Weighted cluster bounds for the spinless t–V model on a chain with four-rings and five sites per cell at n = 1/2

Spinless fermions move on an infinite one-dimensional lattice with sites A, B, C, D and E in each cell. Each cell's bonds, with the far end's cell offset in brackets, are of two types:
  α: A–B, B–C, A–B(1), C–B(1)
  β: A–D, C–E
Coordination numbers are 3 for A and C, 4 for B, and 1 for D and E.

  H = Σ_bonds [−t T_ij + V q_i q_j],

with T_ij = c†_i c_j + h.c. and q_i = n_i − ½. Here t = 1 and V = −0.5. There are n = 1/2 fermions per site, or 5/2 per cell, and e is the ground-state energy per site. How well do clusters of 2 to 14 sites bound e from below?

Bounds are rounded outwards (lower ones down, upper ones up), and a tiny safety margin can shift even round values. Unless stated otherwise, gaps and percentages come from the printed numbers.

Single bonds. First write H as a sum of two-site operators h.
  α, 4 per cell (1 = A, 2 = B): h = −T_12 − 0.5 q_1 q_2. With N = 0 to 2 fermions the lowest levels are −0.125, −0.875 and −0.125.
  β, 2 per cell (1 = A, 2 = D): the same h as α.
The minima add, so e ≥ [4 × (−0.875) + 2 × (−0.875)]/5 = −1.0500.

Upper bounds come from trial states. Uncorrelated sites, filled at random, have energy 0. A Hartree–Fock state with about equal densities on equivalent sites gives e ≤ −0.58037. A matrix-product state of bond dimension 16 gives e ≤ −0.58333. Large domains of trial states with densities 2/5 and 3/5 give e ≤ −0.58450. A gap is the distance from a lower bound to −0.58450, relative to the energy 0.58450 gained over the uncorrelated sites.

Anderson's clusters. Averaging a ground state over the lattice's symmetries keeps its energy and gives equivalent terms equal means. The equivalent sites are A ~ C and D ~ E. So if a cluster operator h has the same total coefficient, for each type of term, as one cell of H, then 5e = ⟨h⟩, which is at least the lowest level λ of h over all sectors of particle number. Particle–hole symmetry makes a chemical potential unnecessary. A cluster's means refer to the lowest state of h, or to a mixture if there are several. The table gives the lower bound on e when each total is shared equally, and when the shares are optimized. Sites are named by position, so B1 is site B of cell 1.
row | sites | shape | bonds | largest sector | equal weights | optimized | gap | seconds
(a) | A0 B0 D0 | path | 1α 1β | 3 | −0.80754 | −0.80754 | 38% | <0.1
(b) | A0 B0 C0 D0 | path | 2α 1β | 6 | −0.80754 | −0.77684 | 33% | <0.1
(c) | A0 B0 D0 B1 | star | 2α 1β | 6 | −0.65001 | −0.65001 | 11% | <0.1
(d) | A0 B0 C0 D0 B1 | 4-ring, one dangling site | 4α 1β | 10 | −0.67506 | −0.63630 | 8.9% | <0.1
(e) | A0 B0 C0 D0 E0 B1 | 4-ring, two dangling sites | 4α 2β | 20 | −0.60785 | −0.60785 | 4.0% | <0.1
(f) | A0 B0 C0 D0 E0 A1 B1 | 4-ring, three dangling sites | 5α 2β | 35 | −0.65699 | −0.60669 | 3.8% | 0.1
(g) | A0 B0 C0 D0 A1 B1 C1 B2 | two 4-rings, one dangling site | 8α 1β | 70 | −0.68715 | −0.62746 | 7.3% | 0.2
(h) | A0 B0 C0 D0 E0 A1 B1 C1 | 4-ring, four dangling sites | 6α 2β | 70 | −0.64529 | −0.60665 | 3.8% | 0.1
(i) | A0 B0 C0 D0 E0 A1 B1 C1 B2 | two 4-rings, two dangling sites | 8α 2β | 126 | −0.63332 | −0.60526 | 3.6% | 0.2
(j) | A0 B0 C0 D0 E0 A1 B1 C1 D1 | 4-ring, five dangling sites | 6α 3β | 126 | −0.64935 | −0.60628 | 3.7% | 0.3
(k) | A0 B0 C0 D0 E0 A1 B1 C1 D1 B2 | two 4-rings, three dangling sites | 8α 3β | 252 | −0.62361 | −0.60379 | 3.3% | 0.5
(l) | A0 B0 C0 A1 B1 C1 D1 E1 A2 B2 C2 B3 | three 4-rings, two dangling sites | 12α 2β | 924 | −0.65460 | −0.60374 | 3.3% | 0.7
(m) | A0 B0 C0 D0 E0 A1 B1 C1 D1 E1 A2 B2 | two 4-rings, five dangling sites | 9α 4β | 924 | −0.62387 | −0.59356 | 1.6% | 1
(n) | A0 B0 C0 A1 B1 C1 D1 A2 B2 C2 A3 B3 C3 B4 | four 4-rings, one dangling site | 16α 1β | 3432 | −0.69219 | −0.62349 | 6.7% | 7
(o) | A0 B0 C0 D0 E0 A1 B1 C1 D1 E1 A2 B2 C2 D2 | two 4-rings, seven dangling sites | 10α 5β | 3432 | −0.62225 | −0.59344 | 1.5% | 5
With equal weights (d), (f), (g), (h), (i), (j), (k), (l), (m), (n) and (o) each lose to some smaller cluster. Optimized, (f) with 7 sites beats every equal-weight row. At equal size, optimized (h) beats (g), (m) beats (l) and (o) beats (n) despite having fewer bonds.

Number the sites as listed, from 1. Row (b) has bonds α 12 23, β 14. Its optimized weights round to
  h = −2.7 T_12 − 1.3 T_23 − 2 T_14 − 0.73 q_1 q_2 − 1.27 q_2 q_3 − q_1 q_4.
With 0, 1, 2, … fermions the lowest levels are about −0.75, −3.44, −3.884, −3.44, −0.75. The proved minimum gives e ≥ −3.88419/5 ≥ −0.77684.

Row (d) has bonds α 12 15 23 35, β 14. Its optimized weights round to
  h = −3.34(T_12 + T_15)/2 − 0.66(T_23 + T_35)/2 − 2 T_14 − 1.72(q_1 q_2 + q_1 q_5)/2 − 0.28(q_2 q_3 + q_3 q_5)/2 − q_1 q_4.
The levels are about −0.75, −2.98, −3.181, −3.181, −2.98, −0.75. The proved minimum gives e ≥ −3.18148/5 ≥ −0.63630.

Row (i) has bonds α 12 17 23 37 67 69 78 89, β 14 35. In its certificate, h is the sum over rows of the coefficient times the average of the operators.
operators | equal share | mean at equal shares (uncertified) | optimized coefficient, rounded
T_ij on α bonds, total −4:
  T_12, T_23 | 1/4 | 0.40 | −1.7
  T_17, T_37 | 1/4 | 0.30 | −1.9
  T_67, T_78 | 1/4 | 0.45 | −0.29
  T_69, T_89 | 1/4 | 0.52 | −0.11
q_i q_j on α bonds, total −2:
  q_1 q_2, q_2 q_3 | 1/4 | −0.02 | −0.85
  q_1 q_7, q_3 q_7 | 1/4 | −0.01 | −1.04
  q_6 q_7, q_7 q_8 | 1/4 | 0.003 | −0.16
  q_6 q_9, q_8 q_9 | 1/4 | −0.01 | 0.05
The terms that leave no choice add −2(T_14 + T_35)/2 − (q_1 q_4 + q_3 q_5)/2.
The levels are about −0.75, −2.24, −2.88, −3.026, −3.026, −3.026, −3.026, −2.88, −2.24, −0.75. The proved minimum gives e ≥ −3.02642/5 ≥ −0.60529. A separate certificate, not shown, has less rounded coefficients, and its own minimum over all particle numbers gives −0.60526. Equal weights let ⟨T_69⟩ exceed ⟨T_17⟩ by 0.22, and the optimum brings both to about 0.44.

Reweighting (i) gains 0.02806, or 57% of its gap at equal weights. By the unrounded bounds of separate runs, reweighting only T_ij gives 72% of that gain and only q_i q_j gives 4%.

The gap 0.02076 of (i) splits among the terms of H by the difference of their uncertified means:
term | coefficient per site | mean in the bound | in the best trial state | part of the gap
T_ij on α bonds | −0.8 | 0.4376 | 0.4014 | 0.029
T_ij on β bonds | −0.4 | 0.7301 | 0.7502 | −0.008
q_i q_j on α bonds | −0.4 | −0.0301 | −0.0255 | −0.002
q_i q_j on β bonds | −0.2 | −0.1241 | −0.1323 | 0.002

Result: −0.59344 ≤ e ≤ −0.58450, a gap of 1.5%. The lower bound comes from row (o), by a separate certificate that is not shown.